Extended Bose–Hubbard model on the simple cubic lattice at filling 1

Each site of the infinite simple cubic lattice holds any number of bosons, n = b†b. A site has 6 neighbours.
H = −Σ_⟨ij⟩ K_ij + ½ Σ_⟨ij⟩ n_i n_j + Σ u_i, with K_ij = b_i†b_j + h.c. and u = 3n(n − 1).
Bound e, the lowest energy per site at mean density ⟨n⟩ = 1.

Bounds and percentage ranges are rounded outwards (lower ends down, upper ends up). Gaps and other percentages come from the printed numbers.

Anderson's bound writes H as a sum of overlapping cluster Hamiltonians h, each at least its lowest level. Single bonds need no chemical potential here. Each h conserves N = Σ n, so small N can be diagonalized (levels at or near the minimum are rounded down, to certified floors). For the tail of large N, h is bounded by a sum of one-site floors, since ±K_ij ≤ n_i + n_j, and n_i n_j ≥ 0.
A bond has h = −K₁₂ + ½n₁n₂ + (1/6)(u₁ + u₂). On |1, 1⟩, |2, 0⟩ (symmetrized) it is [1/2, −2; −2, 1]. For N = 0…4 the lowest levels are 0, −1, −1.2656, −0.791, 0.425. For whole n the floor is 0.5n² − 1.5n ≥ n − 3 on each end, so h ≥ N − 6, which is at least −1 from N = 5 on. So e ≥ 3 × (−1.2656) ≥ −3.797.

For the star of bonds around a site, let h be 0.6u − 0.98n at the centre, plus the mean of 0.4u − 0.15n − 3K + 1.5n n_centre over its 6 neighbours. For N = 0…9 the lowest levels are 0, −1.817, −2.608, −3.119, −3.458, −3.665, −3.7634, −3.7633, −3.672, −3.494, and none is below −3.233 from there to N = 24. For whole n the floor is 1.8n² − 5.78n ≥ 0.7n − 5.76 on the centre and 0.2n² − 0.725n ≥ 0.7n − 2.5 on each of 6 tips, so h ≥ 0.7N − 20.76, which is at least −3.26 from N = 25 on. The stars add up to H with u replaced by u − 1.13n, so e ≥ 1.13 − 3.7634 ≥ −2.634.

Trial states bound e from above. The best Gutzwiller product of one-site states that was found has probabilities P(0), P(1), … ≈ 0.262, 0.506, 0.202, 0.028, 0.002, <0.001, … with |⟨b⟩| = 0.96. From its unrounded amplitudes, on-site energy 1.771, neighbours' interaction 1.5 and hopping −5.532 give e ≤ −2.261. Products of clusters of 2 sites, holding 1/6 of the bonds, give −2.279. Those of 4 sites, holding 1/3 of the bonds, give −2.299.

In the table, a cluster's bonds first have equal weights within a class, each with its share of its ends. Then each u, n, K_ij and n_i n_j gets its own weight. The chemical potential is optimized for every entry. Sectors up to the listed N are certified one by one, on symmetric states, which hold the lowest level by Perron–Frobenius. An asterisk means that the tail's floor is reached, so a higher N could do better. Gaps from the reweighted bounds to −2.299 are relative to T = 5.53, the size of the hopping energy in the cluster product.
clusters | sites | N ≤ | states in the largest sector | e ≥ (equal) | e ≥ (reweighted) | gap | seconds
bonds | 2 | 24 | 13 | −3.797 | −3.797 | 27% | 0.06
4-rings | 4 | 10 | 47 | −3.012 | −3.012 | 13% | 0.04
two 4-rings on one bond | 6, 6 | 23 | 24752 | −2.818 | −2.767* | 8.5% | 15
stars | 7 | 27 | 5353 | −2.645 | −2.634 | 6.1% | 2

Once averaged over the lattice's symmetries, a state has the same ⟨n⟩, ⟨u⟩ and ⟨K⟩ throughout each class, and reweighting exploits that. The optimum of the equally weighted stars has these uncertified averages:
part | averages | its best share of the class's u or K
α: 1 site of degree 6 | ⟨n⟩ = 1.00, ⟨u⟩ = 1.77 | 0.60
β: 6 sites of degree 1 | ⟨n⟩ = 1.00, ⟨u⟩ = 1.55 | 0.40
6 bonds α–β | ⟨K⟩ = 1.89 | 1.00
After reweighting, ⟨u⟩ = 1.67 on sites and ⟨K⟩ = 1.89 on bonds. Leaving the weights of n or of u unoptimized gives −2.636 or −2.645. With all weights free, also making equivalent sites agree on every P(n) up to n = 4 adds nothing visible. At the reweighted optimum (−2.634) the 7-site cluster has N = 7, and P(n) ≈ 0.252, 0.521, 0.203, 0.023, 0.001, <0.001, … on a site of degree 6, against 0.261, 0.508, 0.202, 0.027, 0.002, <0.001, … in the cluster product. Thus −2.634 ≤ e ≤ −2.299, and the Gutzwiller bound is too high by 0.68% to 6.8% of T.

With the hopping scaled by s, using reweighted 4-rings:
s | e ≥ | Gutzwiller e ≤ | its largest |⟨b⟩|
1/4 | 0.977 | 1.376 | 0.67
1/2 | −0.226 | 0.367 | 0.89
3/4 | −1.593 | −0.903 | 0.94
5/4 | −4.457 | −3.661 | 0.97
3/2 | −5.915 | −5.086 | 0.98
2 | −8.858 | −7.981 | 0.99
As e is concave in s, the true hopping energy at s = 1 is at least (−8.858 + 2.299)/1 = −6.559 and at most (−2.299 − 0.977)/0.75 = −4.368.